# Second-order perturbation theory made rigorous with dressed annihilators: 4 electrons in 3 orbitals of acetylene beside the allyl anion, 3.40 Å apart

Acetylene beside the allyl anion, stacked in parallel 3.40 Å apart (atoms 1 to 4 are the first one's). Bond lengths in Å: C1–C2 1.19; C6–C7 1.37. We keep 4 electrons in 3 localized RHF/6-31G orbitals, and freeze the other 34. Filled in the mean field: 1 = π(C1–C2), 2 = π(C6–C7). Empty: 3 = π*(C1–C2).

H = Σ h_pq E_pq + ½ Σ (pq|rs) (E_pq E_rs − δ_qr E_ps), where E_pq = a†_p↑ a_q↑ + a†_p↓ a_q↓. It is defined by these rounded integrals, in millihartree, with h_pq = h_qp and (pq|rs) = (qp|rs) = (rs|pq). Any others are zero.
h11 = −1041, h22 = −853, h33 = −674, h12 = 14, h13 = −19, h23 = 8
(11|11) = 478, (11|22) = 157, (11|33) = 483, (22|22) = 456, (22|33) = 158, (33|33) = 509
(12|12) = 1, (13|13) = 140, (23|23) = 3
(11|12) = 2, (11|23) = −20, (22|12) = −1, (22|13) = 9, (22|23) = 23, (33|12) = 2, (33|23) = −21
(12|13) = −8, (13|23) = 3

Proved bounds are rounded outwards, and the gaps between them come from the printed numbers. Means, estimates and other approximate numbers below are rounded one at a time, so a list of them can miss its exact total in the last digit, and one that shows as zero may just be small.

The aim is to bound the lowest energy E of 4 electrons from below. The plan, which follows Hastings, is to square operators that annihilate the ground state to first order in the repulsion. Write E12 for E_pq with p = 1 and q = 2, n1 = E11, T12 = E12 + E21, a1 = a_1↑ and |A|² = A†A.

## Normal order about the mean field

The mean-field determinant Φ = |220⟩ has the energy −2228, which is worked out below. Let i and j run over its filled orbitals and a and b over its empty ones, and count holes and excited electrons by x1 = 2 − n1, x2 = 2 − n2 and x3 = n3. Then
H = −2228 + F + V + V† + W,
where V = ½ Σ (ia|jb) E_ai E_bj excites two electrons:
V = 70 E31² + 3 E31E32 + 1.5 E32²
W is the rest of the repulsion, written with operators X_pq (p ≤ q) that give zero on Φ: the de-excitations E_ia, the T_ij and T_ab, and δn_p, which is n_p less its value in Φ. It is Σ (pq|rs) X_pq† X_rs, with a factor ½ on each term in which neither X is a de-excitation. That leaves a one-electron operator F. It is the Fock operator, measured from Φ,
250 x1 + 84 x2 + 465 x3 + 15 T12 − T13 − T23
less the self-repulsion that W gives to a single hole or excited electron, which is ½ Σ_k (ik|kj) or ½ Σ_c (ac|cb), summed over the orbitals on its own side:
F = 10.5 x1 − 144.5 x2 + 210.5 x3 + 15.5 T12 − T13 − T23

## A trial state

H is small enough to diagonalize numerically, so we use the ground state and its energy to choose a short trial state, allowing up to seven configurations and 26 determinants in all. For an upper bound, mix these configurations, where |220⟩ means a†_1↑ a†_1↓ a†_2↑ a†_2↓ acting on the vacuum, and so on:
φ1 = |220⟩
φ2 = |022⟩
The determinant |220⟩ has the energy −2·1041 − 2·853 + 478 + 456 + 4·157 − 2·1 = −2228. By the Slater–Condon rules, the lower triangle of ⟨φi|H + 2228|φj⟩ is
φ1: 0
φ2: 140, 765
Take ψ = 50 φ1 − 9 φ2. Then ⟨ψ|H + 2228|ψ⟩ = −64035 and ⟨ψ|ψ⟩ = 2581, so E ≤ −2228 − 64035/2581 ≤ −2252.8.

For comparison, second-order perturbation theory lowers the energy by Σ (ia|jb)(2 (ia|jb) − (ib|ja))/(ε_a + ε_b − ε_i − ε_j). With the diagonal of the Fock matrix as ε, and one term for each set of orbitals, that is 19600/1430 + 18/1264 + 9/1098 ≈ 13.7. It is an estimate, and not a bound in either direction.

## Dropping the rest of the repulsion

W gives zero on Φ, so dropping it costs nothing at first order. But it has to be nonnegative, and the factor ½, or the rounding of the integrals, can spoil that. Add a little of some |X|², and pay for that out of F, using |E_ia|² ≤ x_i + x_a, δn_p² ≤ 2 x_p, and T_pq² ≤ 2 x_p + 2 x_q for two filled or two empty orbitals. Where W has some to spare, it can give to F instead, because an integer q has q² ≥ ±q. We tune these amounts numerically for the best bound, together with the weights of the squares in the next section.

Since the δn add up to zero, δn3 can be eliminated, and an exact Cholesky factorization of the coefficients then shows that
W + T12² + 5|E23|² − 3 δn1² − 28 δn2² − 6 δn3² − 28(δn1 + δn3)² ≥ 0.
Use (δn1 + δn3)² ≥ −x1 + x3. The terms after W are at most 27 x1 − 21 x2 − 29 x3, which comes out of F.

## Dressing the annihilators

To first order the ground state is (1 − ½ Σ t_iajb E_ai E_bj) Φ, for some amplitudes t. To that order it is annihilated by a_a + θ_a and by a_i† + θ_i, where
θ_a = Σ t_iajb a_i E_bj (summed over i, j, b) and θ_i = −Σ t_iajb a_a† E_bj (summed over a, j, b).
Square each of these with a weight w_p, and add its partner w_p |θ_p†|², and the same for spin down. The squares contain w_p x_p, which comes out of F. Their cross terms add up to exactly V + V† if
t_iajb = (ia|jb)/(w_i + w_a + w_j + w_b).
What remains is the anticommutator w_p (θ†θ + θθ†), in which the partner has cancelled the terms with six fermion operators. To bound it, expand θ = Σ c_m m, where each m is a different product of three operators that create holes or excited electrons. Each m†m + mm† is at most 1. If m and m′ have no factor in common, m† anticommutes with m′. If they share one or two factors, their cross terms are at most ½ |c c′| or |c c′| times the number of holes and excited electrons in the spin orbitals that they don't share.

The constants add up to the second-order formula with w_a in place of ε_a and −w_i in place of ε_i, so the weights should be as large as F allows. Its coefficients of x, after paying for W, are (−16.5, −123.5, 239.5). There are as many holes as excited electrons, so a chemical potential can move any amount from one side to the other. Only the sums w_i + w_a matter, and the tightest limit is about w2 + w3 ≤ 116. It can be worth exceeding a limit, but then the leftover one-electron operator goes negative, and that is paid for below. To avoid that, some must also be kept back for the cross terms, and a term b T_pq between two filled or two empty orbitals needs the amounts kept back from them to have a product of about b² or more. We alternate between tuning and adjusting what is kept back for the cross terms, and stop after three adjustments. Tuning the weights numerically, together with the changes to W, gives
w1 = 203, w2 = 11, w3 = 11
The second-order formula then gives 19600/428 + 18/236 + 9/44 ≈ 46.1.
With Σ for the sum over the two spins, and rounding up,
θ1 = −(140/428) a3†E31 − (3/236) a3†E32
203 Σ (θ1†θ1 + θ1θ1†) ≤ 43.6 + 0.9 x1 + 0.9 x2
θ2 = −(3/236) a3†E31 − (3/44) a3†E32
11 Σ (θ2†θ2 + θ2θ2†) ≤ 0.2 + 0.1 x1 + 0.1 x2
θ3 = (140/428) a1E31 + (3/236) a1E32 + (3/236) a2E31 + (3/44) a2E32
11 Σ (θ3†θ3 + θ3θ3†) ≤ 2.5 + 0.4 x1 + 0.4 x2

Subtracting all this leaves the one-electron operator
−220.9 x1 − 135.9 x2 + 228.5 x3 + 15.5 T12 − T13 − T23
It is zero in Φ. Filling the lowest eigenvectors of its matrix, with their eigenvalues bounded in exact arithmetic, shows that it is never below −0.6. Hence
E ≥ −2228 − 43.6 − 0.2 − 2.5 − 0.6 = −2274.9

The lower bound is at most 22.1 below the upper bound. Evaluating each nonnegative part in ψ shows where that slack lies.

| part | slack |
| --- | --- |
| the squares of the dressed operators | 9.2 |
| their partners | 1.4 |
| the bounds on the anticommutators | 0.3 |
| the dropped W, and the bounds on the terms added to it | 10.0 |
| the leftover one-electron operator | 1.1 |
| rounding of the total and of the rows above | 0.1 |

## Dressing the de-excitations too

The squares would vanish on the ground state, to first order, if their amplitudes were right. But moving the pair from 1 to 3 has t ≈ 0.33, against 0.18 in ψ, because its denominator is too small. The dropped W contains (ia|ia) |E_ia|², which repels the state in which both electrons have moved from i to a. So keep a part k |E_ia|² back from W, and dress it as well. Between the occupations (2, 0) and (0, 2) of i and a, |E_ia|² + t (E_ai² + E_ia²) + 2t² is at least the square 2 (t, 1)ᵀ(t, 1), and elsewhere it is nonnegative. That adds 2k to the denominator D = 2 w_i + 2 w_a of this one amplitude. If all of K = (ia|ia) could be kept, the gain would be K²/D − K²/(D + 2K).

| i → a | K | D | estimated gain |
| --- | --- | --- | --- |
| 1 → 3 | 140 | 428 | 18.1 |
| 2 → 3 | 3 | 44 | 0.0 |

But the more is kept, the more it costs to keep the rest of W nonnegative. In this step we consider only the de-excitations whose estimated gains are over 8% of the largest, and at most the first four of those. Try it for 1 → 3. Tuning everything again gives k = 126 for 1 → 3.

Since the δn add up to zero, δn3 can be eliminated, and an exact Cholesky factorization of the coefficients then shows that
W − 126|E13|² + 6 T12² + 7|E23|² − 4 δn1² − 41 δn2² − 6 δn3² − 41(δn1 + δn3)² ≥ 0.
Use (δn1 + δn3)² ≥ −x1 + x3. Apart from those kept back, the terms after W are at most 49 x1 − 22 x2 − 40 x3, which comes out of F.

The weights from the same tuning are
w1 = 185, w2 = 17, w3 = 17
for which the second-order formula gives 19600/656 + 18/236 + 9/68 ≈ 30.1.
With the new denominators in the θ,
185 Σ (θ1†θ1 + θ1θ1†) ≤ 17 + 0.6 x1 + 0.6 x2
17 Σ (θ2†θ2 + θ2θ2†) ≤ 0.1 + 0.1 x1 + 0.1 x2
17 Σ (θ3†θ3 + θ3θ3†) ≤ 1.7 + 0.3 x1 + 0.3 x2
126 (|E13|² + (140/656)(E31² + E13²)) ≥ −11.5

Subtracting all this leaves the one-electron operator
−224.5 x1 − 140.5 x2 + 233.5 x3 + 15.5 T12 − T13 − T23
It is zero in Φ. Filling the lowest eigenvectors of its matrix, with their eigenvalues bounded in exact arithmetic, shows that it is never below −0.5. Hence
E ≥ −2228 − 17 − 0.1 − 1.7 − 11.5 − 0.5 = −2258.8

The lower bound is at most 6.0 below the upper bound. Evaluating each nonnegative part in ψ shows where that slack lies.

| part | slack |
| --- | --- |
| the squares of the dressed operators | 0.6 |
| their partners | 0.6 |
| the bounds on the anticommutators | 0.3 |
| the dressed E13 | 0.7 |
| the dropped W, and the bounds on the terms added to it | 2.8 |
| the leftover one-electron operator | 1.1 |
| rounding of the total and of the rows above | −0.1 |

## Result

So −2258.8 ≤ E ≤ −2252.8 is proved for this Hamiltonian. The window is 6.0 millihartree wide, against the 24.8 by which the upper bound lies below the mean-field determinant. Diagonalizing in floating point gives E ≈ −2252.9, which isn't part of the proof.

# The same method for 4 electrons in 3 orbitals of acetylene beside the allyl anion, 2.70 Å apart

Acetylene beside the allyl anion, stacked in parallel 2.70 Å apart (atoms 1 to 4 are the first one's). Bond lengths in Å: C1–C2 1.19; C6–C7 1.37. We keep 4 electrons in 3 localized RHF/6-31G orbitals, and freeze the other 34. Filled in the mean field: 1 = π(C1–C2), 2 = π(C6–C7). Empty: 3 = π*(C1–C2).

H = Σ h_pq E_pq + ½ Σ (pq|rs) (E_pq E_rs − δ_qr E_ps), where E_pq = a†_p↑ a_q↑ + a†_p↓ a_q↓. It is defined by these rounded integrals, in millihartree, with h_pq = h_qp and (pq|rs) = (qp|rs) = (rs|pq). Any others are zero.
h11 = −1079, h22 = −927, h33 = −700, h12 = 42, h13 = −32, h23 = 17
(11|11) = 481, (11|22) = 194, (11|33) = 477, (22|22) = 453, (22|33) = 202, (33|33) = 496
(12|12) = 3, (13|13) = 137, (23|23) = 12
(11|23) = −36, (22|12) = −5, (22|13) = 16, (22|23) = 38, (33|12) = 1, (33|23) = −36
(12|13) = −17, (13|23) = 4

The aim is to bound the lowest energy E of 4 electrons from below.

## Normal order about the mean field

The mean-field determinant Φ = |220⟩ has the energy −2308, which is worked out below. Let i and j run over its filled orbitals and a and b over its empty ones, and count holes and excited electrons by x1 = 2 − n1, x2 = 2 − n2 and x3 = n3. Then
H = −2308 + F + V + V† + W,
where V = ½ Σ (ia|jb) E_ai E_bj excites two electrons:
V = 68.5 E31² + 4 E31E32 + 6 E32²
W is the rest of the repulsion, written with operators X_pq (p ≤ q) that give zero on Φ: the de-excitations E_ia, the T_ij and T_ab, and δn_p, which is n_p less its value in Φ. That leaves a one-electron operator F. It is the Fock operator, measured from Φ,
213 x1 + 89 x2 + 509 x3 + 37 T12
less the self-repulsion that W gives to a single hole or excited electron, which is ½ Σ_k (ik|kj) or ½ Σ_c (ac|cb), summed over the orbitals on its own side:
F = −29 x1 − 139 x2 + 261 x3 + 34.5 T12

## A trial state

H is small enough to diagonalize numerically, so we use the ground state and its energy to choose a short trial state, allowing up to seven configurations and 26 determinants in all. For an upper bound, mix these configurations, where |220⟩ means a†_1↑ a†_1↓ a†_2↑ a†_2↓ acting on the vacuum, and so on:
φ1 = |220⟩
φ2 = |022⟩
The determinant |220⟩ has the energy −2·1079 − 2·927 + 481 + 453 + 4·194 − 2·3 = −2308. By the Slater–Condon rules, the lower triangle of ⟨φi|H + 2308|φj⟩ is
φ1: 0
φ2: 137, 787
Take ψ = 50 φ1 − 8 φ2. Then ⟨ψ|H + 2308|ψ⟩ = −59232 and ⟨ψ|ψ⟩ = 2564, so E ≤ −2308 − 59232/2564 ≤ −2331.1.

For comparison, second-order perturbation theory lowers the energy by Σ (ia|jb)(2 (ia|jb) − (ib|ja))/(ε_a + ε_b − ε_i − ε_j). With the diagonal of the Fock matrix as ε, and one term for each set of orbitals, that is 18769/1444 + 32/1320 + 144/1196 ≈ 13.1.

## Dropping the rest of the repulsion

W gives zero on Φ, so dropping it costs nothing at first order. But it has to be nonnegative, and the factor ½, or the rounding of the integrals, can spoil that. Here T12² has the coefficient 1.5, |E13|² has 137 and each of their cross terms −17, whose square is more than the product. Add a little of some |X|², and pay for that out of F, using |E_ia|² ≤ x_i + x_a, δn_p² ≤ 2 x_p, and T_pq² ≤ 2 x_p + 2 x_q for two filled or two empty orbitals. Where W has some to spare, it can give to F instead, because an integer q has q² ≥ ±q.

Since the δn add up to zero, δn3 can be eliminated, and an exact Cholesky factorization of the coefficients then shows that
W + 2 T12² + 14|E23|² − 7 δn1² − 22 δn2² − 3 δn3² − 22(δn1 + δn3)² ≥ 0.
Use (δn1 + δn3)² ≥ −x1 + x3. The terms after W are at most 19 x1 − 4 x2 − 11 x3, which comes out of F.

## Dressing the annihilators

The constants add up to the second-order formula with w_a in place of ε_a and −w_i in place of ε_i, so the weights should be as large as F allows. Its coefficients of x, after paying for W, are (−48, −135, 272). Only the sums w_i + w_a matter, and the tightest limit is about w2 + w3 ≤ 137. It can be worth exceeding a limit, but then the leftover one-electron operator goes negative, and that is paid for below. Tuning the weights numerically, together with the changes to W, gives
w1 = 183, w2 = 23, w3 = 23
The second-order formula then gives 18769/412 + 32/252 + 144/92 ≈ 47.2.
With Σ for the sum over the two spins, and rounding up,
θ1 = −(137/412) a3†E31 − (4/252) a3†E32
183 Σ (θ1†θ1 + θ1θ1†) ≤ 40.6 + x1 + x2
θ2 = −(4/252) a3†E31 − (12/92) a3†E32
23 Σ (θ2†θ2 + θ2θ2†) ≤ 0.8 + 0.1 x1 + 0.1 x2
θ3 = (137/412) a1E31 + (4/252) a1E32 + (4/252) a2E31 + (12/92) a2E32
23 Σ (θ3†θ3 + θ3θ3†) ≤ 5.9 + 1.4 x1 + 1.4 x2

Subtracting all this leaves the one-electron operator
−233.5 x1 − 160.5 x2 + 249 x3 + 34.5 T12
It is zero in Φ. Filling the lowest eigenvectors of its matrix, with their eigenvalues bounded in exact arithmetic, shows that it is never below 0. Hence
E ≥ −2308 − 40.6 − 0.8 − 5.9 = −2355.3

The lower bound is at most 24.2 below the upper bound.

| part | slack |
| --- | --- |
| the squares of the dressed operators | 13.6 |
| their partners | 1.1 |
| the bounds on the anticommutators | 0.2 |
| the dropped W, and the bounds on the terms added to it | 8.5 |
| the leftover one-electron operator | 0.8 |

## Dressing the de-excitations too

The squares would vanish on the ground state, to first order, if their amplitudes were right. But moving the pair from 1 to 3 has t ≈ 0.33, against 0.16 in ψ, because its denominator is too small. So keep a part k |E_ia|² back from W, and dress it as well.

| i → a | K | D | estimated gain |
| --- | --- | --- | --- |
| 1 → 3 | 137 | 412 | 18.2 |
| 2 → 3 | 12 | 92 | 0.3 |

Try it for 1 → 3. Tuning everything again gives k = 109 for 1 → 3.

Since the δn add up to zero, δn3 can be eliminated, and an exact Cholesky factorization of the coefficients then shows that
W − 109|E13|² + 10 T12² + 15|E23|² − 5 δn1² − 30 δn2² − 5 δn3² − 30(δn1 + δn3)² ≥ 0.
Use (δn1 + δn3)² ≥ −x1 + x3. Apart from those kept back, the terms after W are at most 45 x1 + 5 x2 − 20 x3, which comes out of F.

The weights from the same tuning are
w1 = 159, w2 = 29, w3 = 29
for which the second-order formula gives 18769/594 + 32/246 + 144/116 ≈ 33.0.
With the new denominators in the θ,
159 Σ (θ1†θ1 + θ1θ1†) ≤ 17 + 0.6 x1 + 0.6 x2
29 Σ (θ2†θ2 + θ2θ2†) ≤ 0.7 + 0.1 x1 + 0.1 x2
29 Σ (θ3†θ3 + θ3θ3†) ≤ 3.8 + 1.1 x1 + 1.1 x2
109 (|E13|² + (137/594)(E31² + E13²)) ≥ −11.6

Subtracting all this leaves the one-electron operator
−234.8 x1 − 174.8 x2 + 252 x3 + 34.5 T12
It is zero in Φ. Filling the lowest eigenvectors of its matrix, with their eigenvalues bounded in exact arithmetic, shows that it is never below 0. Hence
E ≥ −2308 − 17 − 0.7 − 3.8 − 11.6 = −2341.1

The lower bound is at most 10.0 below the upper bound.

| part | slack |
| --- | --- |
| the squares of the dressed operators | 3.2 |
| their partners | 0.5 |
| the bounds on the anticommutators | 0.3 |
| the dressed E13 | 1.4 |
| the dropped W, and the bounds on the terms added to it | 3.9 |
| the leftover one-electron operator | 0.9 |
| rounding of the total and of the rows above | −0.2 |

## Result

So −2341.1 ≤ E ≤ −2331.1 is proved for this Hamiltonian. The window is 10.0 millihartree wide, against the 23.1 by which the upper bound lies below the mean-field determinant. Diagonalizing in floating point gives E ≈ −2331.5, which isn't part of the proof.

# The same method for 4 electrons in 3 orbitals of acetylene beside the allyl anion, 1.90 Å apart

Acetylene beside the allyl anion, stacked in parallel 1.90 Å apart (atoms 1 to 4 are the first one's). Bond lengths in Å: C1–C2 1.19; C6–C7 1.37. We keep 4 electrons in 3 localized RHF/6-31G orbitals, and freeze the other 34. Filled in the mean field: 1 = π(C1–C2), 2 = π(C6–C7). Empty: 3 = π*(C1–C2).

H = Σ h_pq E_pq + ½ Σ (pq|rs) (E_pq E_rs − δ_qr E_ps), where E_pq = a†_p↑ a_q↑ + a†_p↓ a_q↓. It is defined by these rounded integrals, in millihartree, with h_pq = h_qp and (pq|rs) = (qp|rs) = (rs|pq). Any others are zero.
h11 = −1130, h22 = −1044, h33 = −708, h12 = 98, h13 = −48, h23 = 26
(11|11) = 478, (11|22) = 245, (11|33) = 464, (22|22) = 451, (22|33) = 267, (33|33) = 478
(12|12) = 10, (13|13) = 126, (23|23) = 25
(11|12) = −8, (11|23) = −50, (22|12) = −12, (22|13) = 24, (22|23) = 45, (33|12) = −9, (33|23) = −45
(12|13) = −30, (12|23) = 1, (13|23) = 2

The aim is to bound the lowest energy E of 4 electrons from below.

## Normal order about the mean field

The mean-field determinant Φ = |220⟩ has the energy −2459, which is worked out below. Let i and j run over its filled orbitals and a and b over its empty ones, and count holes and excited electrons by x1 = 2 − n1, x2 = 2 − n2 and x3 = n3. Then
H = −2459 + F + V + V† + W,
where V = ½ Σ (ia|jb) E_ai E_bj excites two electrons:
V = 63 E31² + 2 E31E32 + 12.5 E32²
W is the rest of the repulsion, written with operators X_pq (p ≤ q) that give zero on Φ: the de-excitations E_ia, the T_ij and T_ab, and δn_p, which is n_p less its value in Φ. That leaves a one-electron operator F. It is the Fock operator, measured from Φ,
172 x1 + 113 x2 + 603 x3 + 78 T12 − T13 + T23
less the self-repulsion that W gives to a single hole or excited electron, which is ½ Σ_k (ik|kj) or ½ Σ_c (ac|cb), summed over the orbitals on its own side:
F = −72 x1 − 117.5 x2 + 364 x3 + 68 T12 − T13 + T23

## A trial state

H is small enough to diagonalize numerically, so we use the ground state and its energy to choose a short trial state, allowing up to seven configurations and 26 determinants in all. For an upper bound, mix these configurations, where |220⟩ means a†_1↑ a†_1↓ a†_2↑ a†_2↓ acting on the vacuum, and so on:
φ1 = |220⟩
φ2 = |022⟩
φ3 = |202⟩
The determinant |220⟩ has the energy −2·1130 − 2·1044 + 478 + 451 + 4·245 − 2·10 = −2459. By the Slater–Condon rules, the lower triangle of ⟨φi|H + 2459|φj⟩ is
φ1: 0
φ2: 126, 902
φ3: 25, 10, 1343
Take ψ = 50 φ1 − 7 φ2 − φ3. Then ⟨ψ|H + 2459|ψ⟩ = −45019 and ⟨ψ|ψ⟩ = 2550, so E ≤ −2459 − 45019/2550 ≤ −2476.6.

For comparison, second-order perturbation theory lowers the energy by Σ (ia|jb)(2 (ia|jb) − (ib|ja))/(ε_a + ε_b − ε_i − ε_j). With the diagonal of the Fock matrix as ε, and one term for each set of orbitals, that is 15876/1550 + 8/1491 + 625/1432 ≈ 10.7.

## Dropping the rest of the repulsion

W gives zero on Φ, so dropping it costs nothing at first order. But it has to be nonnegative, and the factor ½, or the rounding of the integrals, can spoil that. Here T12² has the coefficient 5, |E13|² has 126 and each of their cross terms −30, whose square is more than the product. Add a little of some |X|², and pay for that out of F, using |E_ia|² ≤ x_i + x_a, δn_p² ≤ 2 x_p, and T_pq² ≤ 2 x_p + 2 x_q for two filled or two empty orbitals. Where W has some to spare, it can give to F instead, because an integer q has q² ≥ ±q.

Since the δn add up to zero, δn3 can be eliminated, and an exact Cholesky factorization of the coefficients then shows that
W + 3 T12² + 19|E23|² − 7 δn1² − 5 δn3² ≥ 0.
The terms after W are at most −x1 + 25 x2 + 14 x3, which comes out of F.

## Dressing the annihilators

The constants add up to the second-order formula with w_a in place of ε_a and −w_i in place of ε_i, so the weights should be as large as F allows. Its coefficients of x, after paying for W, are (−71, −142.5, 350). Only the sums w_i + w_a matter, and the tightest limit is about w2 + w3 ≤ 207.5. It can be worth exceeding a limit, but then the leftover one-electron operator goes negative, and that is paid for below. Tuning the weights numerically, together with the changes to W, gives
w1 = 192, w2 = 43, w3 = 43
The second-order formula then gives 15876/470 + 8/321 + 625/172 ≈ 37.4.
With Σ for the sum over the two spins, and rounding up,
θ1 = −(126/470) a3†E31 − (2/321) a3†E32
192 Σ (θ1†θ1 + θ1θ1†) ≤ 27.7 + 0.4 x1 + 0.4 x2
θ2 = −(2/321) a3†E31 − (25/172) a3†E32
43 Σ (θ2†θ2 + θ2θ2†) ≤ 1.9 + 0.1 x1 + 0.1 x2
θ3 = (126/470) a1E31 + (2/321) a1E32 + (2/321) a2E31 + (25/172) a2E32
43 Σ (θ3†θ3 + θ3θ3†) ≤ 8.1 + 1.9 x1 + 1.9 x2

Subtracting all this leaves the one-electron operator
−265.4 x1 − 187.9 x2 + 307 x3 + 68 T12 − T13 + T23
It is zero in Φ. Filling the lowest eigenvectors of its matrix, with their eigenvalues bounded in exact arithmetic, shows that it is never below −0.2. Hence
E ≥ −2459 − 27.7 − 1.9 − 8.1 − 0.2 = −2496.9

The lower bound is at most 20.3 below the upper bound.

| part | slack |
| --- | --- |
| the squares of the dressed operators | 10.2 |
| their partners | 0.7 |
| the bounds on the anticommutators | 0.4 |
| the dropped W, and the bounds on the terms added to it | 7.0 |
| the leftover one-electron operator | 1.9 |
| rounding of the total and of the rows above | 0.1 |

## Dressing the de-excitations too

The squares would vanish on the ground state, to first order, if their amplitudes were right. But moving the pair from 1 to 3 has t ≈ 0.27, against 0.14 in ψ, because its denominator is too small. So keep a part k |E_ia|² back from W, and dress it as well.

| i → a | K | D | estimated gain |
| --- | --- | --- | --- |
| 1 → 3 | 126 | 470 | 11.8 |
| 2 → 3 | 25 | 172 | 0.8 |

Try it for 1 → 3. Tuning everything again gives k = 60 for 1 → 3.

Since the δn add up to zero, δn3 can be eliminated, and an exact Cholesky factorization of the coefficients then shows that
W − 60|E13|² + 12 T12² + 22|E23|² − 9 δn1² − 3 δn3² ≥ 0.
Apart from those kept back, the terms after W are at most 15 x1 + 46 x2 + 19 x3, which comes out of F.

The weights from the same tuning are
w1 = 166, w2 = 40, w3 = 40
for which the second-order formula gives 15876/532 + 8/286 + 625/160 ≈ 33.8.
With the new denominators in the θ,
166 Σ (θ1†θ1 + θ1θ1†) ≤ 18.7 + 0.3 x1 + 0.3 x2
40 Σ (θ2†θ2 + θ2θ2†) ≤ 2 + 0.1 x1 + 0.1 x2
40 Σ (θ3†θ3 + θ3θ3†) ≤ 6.5 + 1.8 x1 + 1.8 x2
60 (|E13|² + (126/532)(E31² + E13²)) ≥ −6.8

Subtracting all this leaves the one-electron operator
−255.2 x1 − 205.7 x2 + 305 x3 + 68 T12 − T13 + T23
It is zero in Φ. Filling the lowest eigenvectors of its matrix, with their eigenvalues bounded in exact arithmetic, shows that it is never below −0.1. Hence
E ≥ −2459 − 18.7 − 2 − 6.5 − 6.8 − 0.1 = −2493.1

The lower bound is at most 16.5 below the upper bound.

| part | slack |
| --- | --- |
| the squares of the dressed operators | 6.7 |
| their partners | 0.5 |
| the bounds on the anticommutators | 0.3 |
| the dressed E13 | 1.3 |
| the dropped W, and the bounds on the terms added to it | 5.6 |
| the leftover one-electron operator | 2.1 |

## Result

So −2493.1 ≤ E ≤ −2476.6 is proved for this Hamiltonian. The window is 16.5 millihartree wide, against the 17.6 by which the upper bound lies below the mean-field determinant. Diagonalizing in floating point gives E ≈ −2477.0, which isn't part of the proof.